Weighted clusters for the spin-1 Heisenberg model in a field on the simple cubic lattice, h = 2.5

Spins 1 sit on the infinite simple cubic lattice. Its 3D cell has one site (A), and A(1,0,0) is A shifted by (1,0,0) cells. Each cell's three bonds are equivalent, with J = 1: A–A(1,0,0), A–A(0,1,0), A–A(0,0,1).
H = Σ J Sᵢ·Sⱼ − h Σ Sᶻᵢ counts each bond once, with h = 2.5 and ħ = 1. Bound the ground-state energy per site, e.

Bounds are rounded outwards (lower ones down, upper ones up), and a tiny safety margin can shift even round values. Gaps and percentages come from the printed numbers.

Let c be the mean of ⟨S·S⟩ over the bonds and m that of ⟨Sᶻ⟩ over the sites. Then e = 3c − 2.5 m. Let each bond take the field (5/12)|J| from each end. One bond has S·S = −2, −1, 1 at total spin 0, 1, 2, and its lowest levels there are −2, −17/12, 1/6. Term by term, e ≥ −3 × 2 = −6.0000.

Any state bounds e from above. These repeat a unit along the given cell vectors, perhaps with commuting or disjoint gates on top, so that interval arithmetic can evaluate them on the infinite lattice.
optimized unit | repeated by | e ≤
two unentangled spins | (1,1,0) (1,0,1) (0,1,1) | −3.2604
two spins with 6 commuting gates exp(−iθSᶻSᶻ), one a bond, in local axes | (1,1,0) (1,0,1) (0,1,1) | −3.4978
one 8-site cluster | (2,0,0) (0,2,0) (0,0,2) | −3.3881
one 8-site cluster joined by two 3-site and one 2-site gate | (2,0,0) (0,2,0) (0,0,2) | −3.4424

For Anderson's cluster bound, spread one cell's total couplings, 3 for c and −2.5 for m, over the matching terms in a cluster, to make an operator W. Averaged over its symmetry copies, ⟨W⟩ = e in the ground state, so e ≥ λ for its lowest eigenvalue λ. The weights can be tuned, and other terms added with weights that cancel over equivalent places, since neither changes that average. These are five of 16 clusters tried with tuned weights, each the best trade-off of bound and simplicity in its size range, except III, picked as a weaker contrast:
I, a square: A, A(1,0,0), A(1,1,0), A(0,1,0)
II, A with four of its six neighbours: A, A(0,1,0), A(0,−1,0), A(0,0,1), A(0,0,−1)
III, a bond with two of its ten neighbours and two further sites: A, A(1,0,0), A(−1,0,0), A(2,0,0), A(−2,0,0), A(3,0,0)
IV, A with its six neighbours: A, A(1,0,0), A(−1,0,0), A(0,1,0), A(0,−1,0), A(0,0,1), A(0,0,−1)
V, A with its six neighbours and two further sites: A, A(−1,0,0), A(1,0,0), A(−2,0,0), A(2,0,0), A(0,1,0), A(0,−1,0), A(0,0,1), A(0,0,−1)

The table has certified lower bounds on e, with the number of free weights in brackets. The gap is from a row's best bound to the best trial state's energy, relative to that energy's magnitude, 3.4978.
cluster | sites | bonds | equal weights | tuned weights | added one- and two-site terms | added three-site terms | gap | seconds
I | 4 | 4 | −4.5001 | none free | none free | none free | 29% | 0.2
II | 5 | 4 | −5.2501 | −3.9778 (1) | −3.9463 (3) | none free | 13% | 1
III | 6 | 5 | −4.6542 | −4.4152 (4) | −4.3824 (28) | −4.3698 (92) | 25% | 4
IV | 7 | 6 | −5.2858 | −3.7376 (1) | −3.7219 (3) | none free | 6.4% | 4
V | 9 | 8 | −4.6299 | −3.7327 (5) | −3.6994 (35) | not run | 5.8% | 16
On V, tuned weights close 79% of the gap from −4.6299 and added one- and two-site terms 2.9%. The 5 sites of II beat the 6 of III by 0.4235.

Number the sites of IV from 1 to 7. Each row's terms share its weight evenly.
for | terms | equal weight | mean in a ground state of that W | tuned weight
c | 1–2, 1–3, 1–4, 1–5, 1–6, 1–7 | 3 | −1.167 | 3
m | 1 | −5/14 | −0.833 | −1.34
m | 2, 3, 4, 5, 6, 7 | −15/7 | 0.972 | −1.16
Equal weights let m be −0.833 on site 1 but 0.972 on the equivalent site 2. Tuning gives these two terms the weights −1.3 and −0.19, and both means become 0.189 in a mixture of the tuned W's lowest states. For total Sᶻ = −1, 0, 1, 2, 3, W's lowest levels are −3.7038, −3.7258, −3.7376, −3.7372, −3.7215, and no other sector goes below the least of them. With these rounded weights, interval Cholesky factorization proves W ≥ −3.7377, so e ≥ −3.7377. The table's −3.7376 comes from a separate certificate, with the weights tuned to seven decimals.

That optimum still tells apart operators that the lattice makes equivalent. Added terms equalize the set below, the best of up to four tried, using one of the two further free weights.
added terms | mean beforehand | weight
(Sᶻ₁)² | 0.555 | 0.43
(Sᶻ₂)², (Sᶻ₃)², (Sᶻ₄)², (Sᶻ₅)², (Sᶻ₆)², (Sᶻ₇)² | 0.486 | −0.43
The three earlier weights are now 3, −1.42, −1.08. With this rounding, W ≥ −3.7227, so e ≥ −3.7227, a gain of 0.015. The table's −3.7219 comes from a separate certificate, with all three free weights tuned to seven decimals.

The best lower bound is the table's entry for V with added one- and two-site terms, whose certificate isn't printed. So −3.6994 ≤ e ≤ −3.4978, which is 0.2374 to 0.4390 below the unentangled state's −3.2604. Diagonalizing 9 sites with periods (1,1,1) (1,1,−2) (1,−2,1) gives an uncertified −2.2222, which the upper bound rules out for the infinite lattice.
uncertified mean | optimum of cluster V | best trial state | difference × coefficient in e
c | −1.0858 | −1.0071 | 0.2361
m | 0.1768 | 0.1907 | −0.0348
The last column adds up to 0.2013, which differs from cluster V's gap of 0.2016 owing to rounding.

Retuning cluster IV, without added terms, at other values of h gives these bounds, beside its uncertified means:
h | e ≥ | c | m
1 | −3.5380 | −1.15 | 0.08
1.5 | −3.5857 | −1.14 | 0.12
2 | −3.6527 | −1.12 | 0.15
3 | −3.8420 | −1.05 | 0.23
3.5 | −3.9674 | −1.00 | 0.27
4.5 | −4.2695 | −0.91 | 0.34
Used as a trial state at another h, the original ground state has energy e + (−m)(h − 2.5), which can't be below that row's bound. Since e ≤ −3.4978, h = 4.5 gives m ≤ (−4.2695 + 3.4978)/(−2) ≤ 0.386 and h = 1 gives m ≥ (−3.5380 + 3.4978)/1.5 ≥ −0.027.